The occupation of 1a₂ in diazirine from density matrices under an energy cap

Diazirine, CH₂N₂, has the SMILES C1N=N1, whose order numbers its heavy atoms. The conformer taken has these (x, y, z) in Å and their images under x → −x and y → −y: C1 (0, 0, 0.32), N2 (0, −0.61, −1.03), H on C1 (−0.93, 0, 0.87). Ĥ is the Coulomb Hamiltonian of 8 electrons (14 more are frozen) in 8 orbitals: 5a₁² 6a₁² 2b₁² 3b₂² of Hartree–Fock (RHF) in cc-pVDZ, and the lowest 4 of the 6 virtual combinations closest to the STO-3G space. Its rounded integrals define a finite-basis problem, not the continuum one. Energies are in mEh, with totals counted from E(RHF) = −147.847 Eh. The Fock levels are 5a₁ −661, 6a₁ −579, 2b₁ −488, 3b₂ −405 (42% on C1), 1a₂ 192, 4b₂ 376 (44% on C1), 7a₁ 537 (58% on C1) and 8a₁ 622 (51% on C1). Percentages are uncertified weights of orbitals on atoms and, below, of vectors in excitations i → a of the RHF determinant (only the largest are listed).

ψ is the lowest of 480 ¹A₁ states (in C₂v), and A is the occupation of 1a₂, the number of electrons in that orbital. Operators are projected on these states. Enclose ⟨A⟩ in ψ by semidefinite programs over the 337 elements of the one- and two-electron density matrices, given the electron number N, the spin S and an upper bound U on the energy. Bounds are rounded outwards. Widths are taken from the printed bounds; other table entries, intermediate steps and diagnostics use unrounded values.

The one-electron matrix of A has the rounded eigenvalues 0 (×7), 1. Filling the unrounded ones from either end with 4 pairs gives A₋ = 0 ≤ A ≤ A₊ = 2. Every state has ⟨O†O⟩ ≥ 0 for O ~ aa (D), a†a† (Q) and a†a (G), and ⟨O†O + OO†⟩ ≥ 0 for aaa (T1) and a†aa (T2). For O ~ a†a that keep its spin and spatial symmetry, the eigenstate ψ also obeys 7 Brillouin equations ⟨[Ĥ, O]⟩ = 0 (B) and, being the lowest, stability, ⟨[O†, [Ĥ, O]]⟩ ≥ 0 (St). So ⟨A⟩ lies between the extremes of A over all density matrices that pass these tests and have ⟨Ĥ⟩ ≤ U; no gap is needed. With U = −67.55, from full CI, verified dual solutions give these intervals, whose widths are in units of 0.0463, the distance from RHF's 0 to the uncertified true 0.0463:
conditions | largest block | seconds | energy ≥ | ⟨A⟩ | width
D and occupations ≤ 2 | 15 | 0.14 | −1819 | [A₋, A₊] | 43
DQ | 15 | 0.24 | −437 | [A₋, 1.64] | 35
DQG | 22 | 0.47 | −76.8 | [0.01, 0.15] | 3.0
DQG + B | 22 | 0.46 | −76.8 | [0.01, 0.15] | 3.0
DQG + T1 + T2 | 148 | 10 | −68.13 | [0.034, 0.064] | 0.65
DQG + T1 + T2 + B | 148 | 11 | −68.13 | [0.034, 0.064] | 0.65

B removes under 3% of the DQG width. It cannot raise the energy bound, since the relaxed set is closed under orbital rotations. T1 and T2 take the distance from that bound to U from 9.25 to 0.58, for which a square-root law predicts a width of 0.14×√(0.58/9.25) ≈ 0.035; it is 0.03. Keeping occupations between 0 and 2, DQG + B gives [0.00, 0.23] without D, [0.00, 0.26] without Q and [A₋, 1.64] without G.

On states of this N and S, with the squares O†O sorted by O's spin, the DQG certificates read, with rounded multipliers, A − 0.01 ⪰ 0.00136(U − Ĥ) + squares, whose mean in ψ includes 52% from singlet G, 16% from singlet D and 11% from singlet Q; and 0.15 − A ⪰ 0.00653(U − Ĥ) + squares, whose mean in ψ includes 44% from singlet G, 17% from singlet Q and 16% from singlet D. DQG's extreme one-electron density matrices (uncertified) differ most in:
element | of A | at the minimum | in ψ | at the maximum
1a₂ | 1 | 0.011 | 0.046 | 0.148
2b₁ | 0 | 1.987 | 1.958 | 1.897
3b₂ | 0 | 1.957 | 1.959 | 1.918
3b₂–4b₂ | 0 | 0.010 | 0.015 | 0.031
The minimum has a violated doublet T2 condition, led by a†(2b₁) a(2b₁) a(4b₂). The maximum has a violated doublet T2 condition, led by a†(2b₁) a(2b₁) a(1a₂).

Looser caps give these intervals, beside the extremes over genuine states under the same cap:
cap U | all ¹A₁ states (uncertified) | DQG | DQG + B | DQG + B + St
none | – | [A₋, A₊] | [A₋, A₊] | [A₋, A₊]
0 (RHF) | [0.00, 0.37] | [A₋, 0.51] | [A₋, 0.51] | [A₋, 0.51]
−64.7 (CISD) | [0.020, 0.086] | [0.00, 0.17] | [0.00, 0.17] | [0.00, 0.17]
−67.55 (full CI) | [0.0445, 0.0482] | [0.01, 0.15] | [0.01, 0.15] | [0.01, 0.15]